Three bosons in a tilted box with a barrier, in one dimension

Three bosons (ħ = m = 1) move in the continuum between hard walls at x = ±3, in the potential v(x) = 0.05x + χ[0.75, 1.25], where χ is 1 on its interval and 0 elsewhere. They have the Rydberg-dressed repulsion w(r) = 2/[1 + r⁶]. E is the lowest level, and E′ the second level.

Bounds, including those on one-particle levels, are rounded outwards (lower ones down, upper ones up). Tabulated gaps come from the printed numbers.

The lowest one-particle levels are:
orbital | free wavenumber | energy to first order in v | certified at least
1 | (1/6)π | 0.137 + 0.125 | 0.190
2 | (1/3)π | 0.548 + 0.123 | 0.703
3 | (1/2)π | 1.234 + 0.008 | 1.245
Dropping w gives E ≥ 3 × 0.190 = 0.570.

A preliminary trial state gives E ≤ 2.35. Bazley's inequality w ≥ P[P(w + c)⁻¹P]⁻¹P − c holds for any projection P and shift c > 0. If P keeps the orbital products with energy under the cutoff 2.35 + 3c, all others stay at or above 2.35, and a finite matrix gives the bound. Projected singly, the pairs in the orbitals (1,1,1), even or odd under exchange, would trade means for harmonic means:
pair | number | ⟨w⟩ | 1/⟨1/(w + 0.2)⟩ − 0.2
(1,1) even | 3 | 1.114 | 0.399
First order is about 0.570 + 3 × 1.114 ≈ 3.912. The cutoff 2.95 keeps nine states and gives 1.994. The best trial state's main configurations in the first eight orbitals have these uncertified weights.
orbitals | energy | in that matrix's lowest state | in the best trial state
(1,1,1) | 3 × 0.190 = 0.570 | 0.2975 | 0.2844
(1,1,2) | 2 × 0.190 + 0.703 = 1.083 | 0.3474 | 0.2838
(1,1,3) | 2 × 0.190 + 1.245 = 1.625 | 0.1899 | 0.2376
(1,2,2) | 0.190 + 2 × 0.703 = 1.596 | 0.1024 | 0.0842
(2,2,2) | 3 × 0.703 = 2.109 | 0.0192 | 0.0309
(3,3,3) | 3 × 1.245 = 3.735 | left out | 0.0201
(2,2,3) | 2 × 0.703 + 1.245 = 2.651 | 0.0316 | 0.0144
all others | – | 0.0120 | 0.0446

Rayleigh–Ritz gives upper bounds, and gaps are relative to w's effect, 1.77.
c | cutoff | states | lower | upper | gap | time
0.2 | 2.95 | 9 | 1.99 | 2.51 | 29% | 40 ms
1 | 5.35 | 23 | 2.314 | 2.351 | 2.1% | 40 ms
3 | 11.35 | 68 | 2.3362 | 2.3458 | 0.54% | 40 ms
7 | 23.35 | 201 | 2.34271 | 2.34367 | 0.054% | 60 ms
15 | 47.35 | 583 | 2.343331 | 2.343419 | 0.0050% | 0.21 s
30 | 92.35 | 1567 | 2.343377 | 2.343402 | 0.0014% | 1.8 s
At the fixed cutoff 47.35, c = 0.75 gives 2.342832, c = 7.5 gives 2.343274, c = 15 gives 2.343331 and c = 16.5 gives only the omitted states' 47.35 − 3 × 16.5 = −2.15. Altogether 2.343377 ≤ E ≤ 2.343402. Even without w, the enclosures of the orbital energies would leave a gap of 1.3×10⁻⁵.

The same method encloses the other states.
state | bound without w | main orbitals and weight | lower | upper | minus E
second level | 1.083 | (1,2,2), 32% | 3.215070 | 3.215101 | [0.871668, 0.871724]
third level | 1.596 | (1,1,1), 29% | 3.614781 | 3.614827 | [1.271379, 1.271450]

Other repulsions give:
w | E | E′ − E
0.2/[1 + r⁶] | [0.88411, 0.88414] | [0.48402, 0.48408]
0.5/[1 + r⁶] | [1.26740, 1.26744] | [0.48613, 0.48620]
1/[1 + r⁶] | [1.72810, 1.72815] | [0.60282, 0.60292]
3/[1 + r⁶] | [2.76373, 2.76389] | [1.11246, 1.11283]